A stack of two layers of electrons

Fermions with the Coulomb interaction fill parallel planes, each with density 1/(πr_s²) and a neutralizing background in that plane, with no tunnelling. In Hartree units, we bound the ground-state energy per particle, ε, for d = 8, 20 and 40.

Layer | Height z | Charge | r_s | Flavours | Principal masses
1 | 0 | −1 | 15 | 2 | 1
2 | d | −1 | 30 | 1 | 1, 5

Bounds on ε are rounded outwards (lower ones down, upper ones up). Gaps and the trial's gain come from the printed numbers.

A layer with ν flavours has kinetic energy at least t = 1/(ν m r_s²), and its Fermi sea has the exchange energy −8/(3π√ν r_s), with m the masses' geometric mean and exchange reduced by the ellipse. From above, each layer is independently a sea, a polarized sea or a crystal (a polarized determinant of Gaussians on a triangular lattice). Let x be its share of the particles.

Layer | Share x | t | Exchange | Best state | Kinetic | Potential
1 | 4/5 | 0.00222 | −0.0400 | crystal | 0.00890 | −0.06627
2 | 1/5 | 0.000497 | −0.0272 | crystal | 0.00219 | −0.03470
So Σxt = 0.00188 and ε ≤ −0.0523.

From below (Onsager, Lieb–Narnhofer), smear each charge of layer i, and its background, over a ball of radius Rᵢ, and let zᵢⱼ be the layers' distances. By Newton's theorem that can only lower repulsion. The smeared energy is positive, once the self-energies 3x/(5R) are added. A sheet's potential is −2πn|z|, so unsmearing the backgrounds costs xᵢ⟨|zᵢⱼ + h − h′| − zᵢⱼ⟩/r_s,j² for each ordered pair of layers, h and h′ being heights in their balls. Within a layer that's 18xR/(35r_s²). For hollow shells 3/5 and 18/35 become 1/2 and 2/3.

d = 8 | 1 | 2
R | 14.9 | 16.1
R/r_s | 0.99 | 0.54
self-energy | 0.03221 | 0.00745
own background | 0.02725 | 0.00184
The overlap 1–2 (14.9 + 16.1 > 8) costs 0.00415. So ε ≥ 0.00188 − 0.03966 − 0.02909 − 0.00415, which certifies −0.0711.

d = 20 | 1 | 2
R | 15.8 | 22.4
R/r_s | 1.1 | 0.75
self-energy | 0.03038 | 0.00536
own background | 0.02889 | 0.00256
The overlap 1–2 (15.8 + 22.4 > 20) costs 0.00074. So ε ≥ 0.00188 − 0.03574 − 0.03145 − 0.00074, which certifies −0.0661.

d = 40 | 1 | 2
R | 16.2 | 31.8
R/r_s | 1.1 | 1.1
self-energy | 0.02963 | 0.00377
own background | 0.02962 | 0.00363
The overlap 1–2 costs less than 0.00001. So ε ≥ 0.00188 − 0.03340 − 0.03325 − 0.00001, which certifies −0.0648.

ε ≥ | d = 8 | d = 20 | d = 40
equal shells | −0.0743 (R = 12.1) | −0.0695 (R = 13.6) | −0.0691 (R = 14.1)
unequal shells | −0.0742 | −0.0688 | −0.0675
unequal balls | −0.0711 | −0.0661 | −0.0648
best gap/0.0542, the trial's gain over Σxt | 35% | 25% | 23%